Free energy of the spin-½ Heisenberg antiferromagnet on the medial martini lattice with two types of bond at T = 4

The infinite medial martini lattice has sites A to F in each cell (x,y). With a bare letter meaning cell 0, the bonds of type 1 are the translates of A–B, A–C, A–E(1,−1), A–F(0,−1), B–E, C–F, D–E, D–F and E–F(−1,0); those of type 2 are the translates of B–C, B–D and C–D. Each site has Pauli matrices σ = (X, Y, Z), and H is the sum of σᵢ·σⱼ over bonds of type 1 and (1/2) σᵢ·σⱼ over bonds of type 2. Bound f = −T ln tr e^(−H/T) per site.

Bounds are rounded outwards (lower ones down, upper ones up). Gaps and their scale Δ come from the printed numbers, and Δ is rounded up.

Cover the lattice with copies of a tile of N sites. The product of their Gibbs states gives Nf ≤ −T ln tr e^(−H_tile/T) + ⟨cut bonds⟩ (Gibbs–Bogoliubov). For a lower bound, put bonds related by H's symmetries in one class, and divide each coupling in the tile by the share of its class that the tiles keep. H is then the mean of that tiling's symmetric images, and as f is concave in H, Nf is at least the scaled tile's free energy.

The tile 1 = A, 2 = B, 3 = C, 4 = D, 5 = E, 6 = F has these levels.
total spin 0: (−8 − √145)/2, −15/2, −7/2 (×2), (−8 + √145)/2
total spin 1: −15/2, (−4 − √73)/2 (×2), −7/2 (×2), −1/2, 1/2, (−4 + √73)/2 (×2)
total spin 2: −1/2 (×3), 9/2 (×2)
total spin 3: 15/2
The trace is e^(2.51) + 4e^(15/8) + 6e^(1.57) + 8e^(7/8) + 18e^(1/8) + … ≈ 117.67, and the cut bonds average zero, so f ≤ −3.1785. It lacks a class of bond, and so gives no lower bound.

These are the bounds from the tiles found to keep the most squared coupling, with times that leave out that search.
N | bonds kept | f ≥ | f ≤ | time
6 | 9 of 12 | – | −3.1785 | 0.01 s
12 | 19 of 24 | −3.5105 | −3.1981 | 2 s

Now order the sites by y, then x, then letter. Give each a shield, a few earlier sites, and let h be its bonds to earlier sites. By strong subadditivity, f is at least the mean over sites of ⟨h⟩ − T[S(site and shield) − S(shield)]. Each term alone is at least −T ln λmax(R), where R is e^(−h/T) traced over the site.
A has the earlier neighbours E(1,−1), F(0,−1), and R has eigenvalues 2.000, 2.621 (×3). Its shield then grows by F(−1,0), E(2,−1), F(1,−1).
B has the earlier neighbour A, and R = 2.227. Its shield then grows by F(−1,0), E(2,−1), F(1,−1), E(−1,0).
C has the earlier neighbours B, A, and R has eigenvalues 2.061, 2.354 (×3). Its shield then grows by F(−1,0), E(2,−1), F(1,−1).
D has the earlier neighbours C, B, and R has eigenvalues 2.000, 2.138 (×3). Its shield then grows by F(−1,0), E(2,−1), F(1,−1).
E has the earlier neighbours D, B, F(−1,0), and R has eigenvalues 2.227 (×4), 3.208 (×4). Its shield then grows by E(−1,0), F(−2,0).
F has the earlier neighbours D, C, and R has eigenvalues 2.000, 2.621 (×3). Its shield then grows by E(2,−1), F(1,−1), E(3,−1).
So −(2/3) ln(2.621 × 2.227 × 2.354 × 2.138 × 3.208 × 2.621) gives f ≥ −3.68. The Markov entropy decomposition instead minimizes that mean over density matrices that agree wherever their images under H's symmetries overlap, with shields grown to k sites. Its gap to the best tiling's f ≤ −3.1981 is given relative to Δ = 0.585, the most that the best lower bound lets f lie below −T ln 2.
k | unknown averages | f ≥ | gap/Δ | time
1 | 9 | −3.3859 | 32% | 0.4 s
2 | 10 | −3.3796 | 31% | 0.3 s
3 | 36 | −3.3568 | 27% | 0.4 s
4 | 128 | −3.3568 | 27% | 0.6 s
5 | 513 | −3.3567 | 27% | 3 s

These are some uncertified averages in the density matrices that attain those bounds, with a dash where none of them holds the sites.
average | k = 1 | k = 2 | k = 5
⟨XX⟩ on A, B | −0.254 | −0.254 | −0.251
⟨XX⟩ on A, E(1,−1) | −0.229 | −0.225 | −0.208
⟨XX⟩ on B, C | −0.054 | −0.056 | −0.057
⟨ZZ⟩ on B, F(−1,0) | 0.226 | 0.052 | 0.040
⟨ZZ⟩ on A, F(−1,0) | – | −0.149 | −0.005
⟨ZZ⟩ on D, F(−1,0) | 0.226 | 0.313 | 0.043

For comparison, the high-temperature series −T ln 2 − (39/16)T⁻¹ − (1/4)T⁻² + (665/128)T⁻³ is no bound. It is set beside the bounds on f here.
T | k = 4 ≥ | tiles ≤ | series
16 | −11.244 | −11.203 | −11.242
8 | −5.849 | −5.769 | −5.844
4 | −3.357 | −3.198 | −3.316
2 | −2.405 | −2.107 | −2.018
1 | −2.168 | −1.735 | 1.815